Rydberg blockade on a 14-site patch of the square lattice, at detuning Δ = −1

14 atoms sit on a square grid of spacing 1 (dots are empty):
  .  1  .  .
  2  3  4  5
  6  7  8  9
 10 11 12 13
  . 14  .  .
A radius of 2.1 blockades 47 pairs. No such pair may be doubly excited. In units of half the Rabi frequency, H = −Σ σˣᵢ − Δk on the allowed configurations, where k counts excited atoms and Δ = −1. Bound the lowest energy E₀.

Bounds, including those on Hψ/ψ, ⟨k⟩ and the cliques' levels, are rounded outwards (lower ones down, upper ones up). Widths come from the printed bounds.

Keeping the blockade only inside the cliques {1,2,3,4,7}, {5,8,9,13}, {6}, {10,11,12,14} enlarges the space, which can only lower the energy. Each clique is then a superatom whose drive grows as √size, with lowest level −(−1 + √(1 + 4×5))/2 > −1.792, −(−1 + √(1 + 4×4))/2 > −1.562 and −(−1 + √(1 + 4×1))/2 > −0.619, so E₀ ≥ −1.792 − 2×1.562 − 0.619 = −5.535.

Off-diagonal elements are ≤ 0, so E₀ ≥ min Hψ/ψ for any ψ > 0 (Barta). The N(k) configurations with k excitations leave at most F(k) atoms free to be excited. Take ψ = 0.41ᵏ. Then Hψ/ψ (last column) is lowest for an excited set that leaves the most free:
k | N | such a set | its free atoms | F | −k/0.41 + k − 0.41F ≥
0 | 1 | {} | {1…14} | 14 | −5.74
1 | 14 | {1} | {5,6,8…14} | 9 | −5.13
2 | 44 | {1,5} | {6,10,11,12,14} | 5 | −4.93
3 | 35 | {1,6,14} | {5,9,13} | 3 | −5.55
4 | 5 | {1,5,6,12} | {} | 0 | −5.76
So this ψ gives E₀ ≥ −5.76. From above, ψ = 0.35ᵏ weights the rows by N×0.1225ᵏ ≈ 1, 1.72, 0.660, 0.0643, 0.00113. The unrounded weights give ⟨k⟩ ≥ 0.939, so E₀ ≤ −(−1 + 2/0.35)⟨k⟩ ≤ −4.42.

Now let ψ be any function of k. Barta gives E₀ ≥ −5.24 if every ratio r(k) = ψ(k+1)/ψ(k) has F(k)r(k) ≤ 5.24 + k − k/r(k−1). Rounding each down:
  r(0) = 5.24/14 → 0.374
  r(1) = (5.24 + 1 − 1/0.374)/9 → 0.396
  r(2) = (5.24 + 2 − 2/0.396)/5 → 0.437
  r(3) = (5.24 + 3 − 3/0.437)/3 → 0.458
and finally 5.24 + 4 − 4/0.458 ≈ 0.51 ≥ 0. This is a tridiagonal eigenproblem with squared off-diagonals (k+1)F(k) = 14, 18, 15, 12. Rayleigh's upper bound replaces F(k) by its mean (k+1)N(k+1)/N(k), giving 14, 2²×44/14 ≈ 12.6, 3²×35/44 ≈ 7.16, 4²×5/35 ≈ 2.29.

Or each excited atom brings its own factor:
atoms | neighbours | factor | true occupation ≈
1, 14 | 1: {2,3,4,7} | 0.43 | 0.14
5, 13 | 5: {3,4,8,9,13} | 0.42 | 0.09
2, 10 | 2: {1,3,4,6,7,10} | 0.38 | 0.07
6 | 6: {2,3,7,8,10,11} | 0.53 | 0.10
9 | 9: {4,5,7,8,12,13} | 0.42 | 0.08
3, 11 | 3: {1,2,4…8,11} | 0.31 | 0.04
4, 12 | 4: {1,2,3,5,7,8,9,12} | 0.38 | 0.05
8 | 8: {3…7,9,11,12,13} | 0.3 | 0.04
7 | 7: {1,2,3,4,6,8…12,14} | 0.21 | 0.02
Of the 99 configurations, none is worse than the first of these three:
  none excited, all free: −2×0.43 − 4×0.38 − 2×0.31 − 3×0.42 − 0.53 − 0.21 − 0.3 ≥ −5.300
  {1,8,10} excited, none free: 3 − 1/0.43 − 1/0.3 − 1/0.38 ≥ −5.291
  {3,9,10} excited, none free: 3 − 1/0.31 − 1/0.42 − 1/0.38 ≥ −5.239
So E₀ ≥ −5.300, against −5.76 with one factor.

Barta's and Rayleigh's bounds, each optimized separately, with parameters counted after symmetry and widths relative to the 4.5326 that driving provably gains:
  ψ(k), from the two tridiagonal eigenvalues (4 parameters): [−5.2302, −4.4507], 17%
  a factor per excited atom (9 parameters): [−5.2745, −4.5218], 17%
  × a function of k (12 parameters): [−4.6894, −4.5281], 3.6%
  × a factor per free atom (20 parameters): [−4.5586, −4.5324], 0.58%
  × pair factors at distance 2 in the blockade graph (37 parameters): [−4.5356, −4.5326], 0.066%
  eigenvector (all 99 configurations): [−4.5327, −4.5326]

Eigenvectors also give E₀ ≥ −4.2947 at Δ = −1.25 and −4.793 at −0.75. By concavity in Δ, the ground state's ⟨k⟩ lies between 4(4.5326 − 4.2947) = 0.9516 and 4(4.793 − 4.5326) = 1.0416.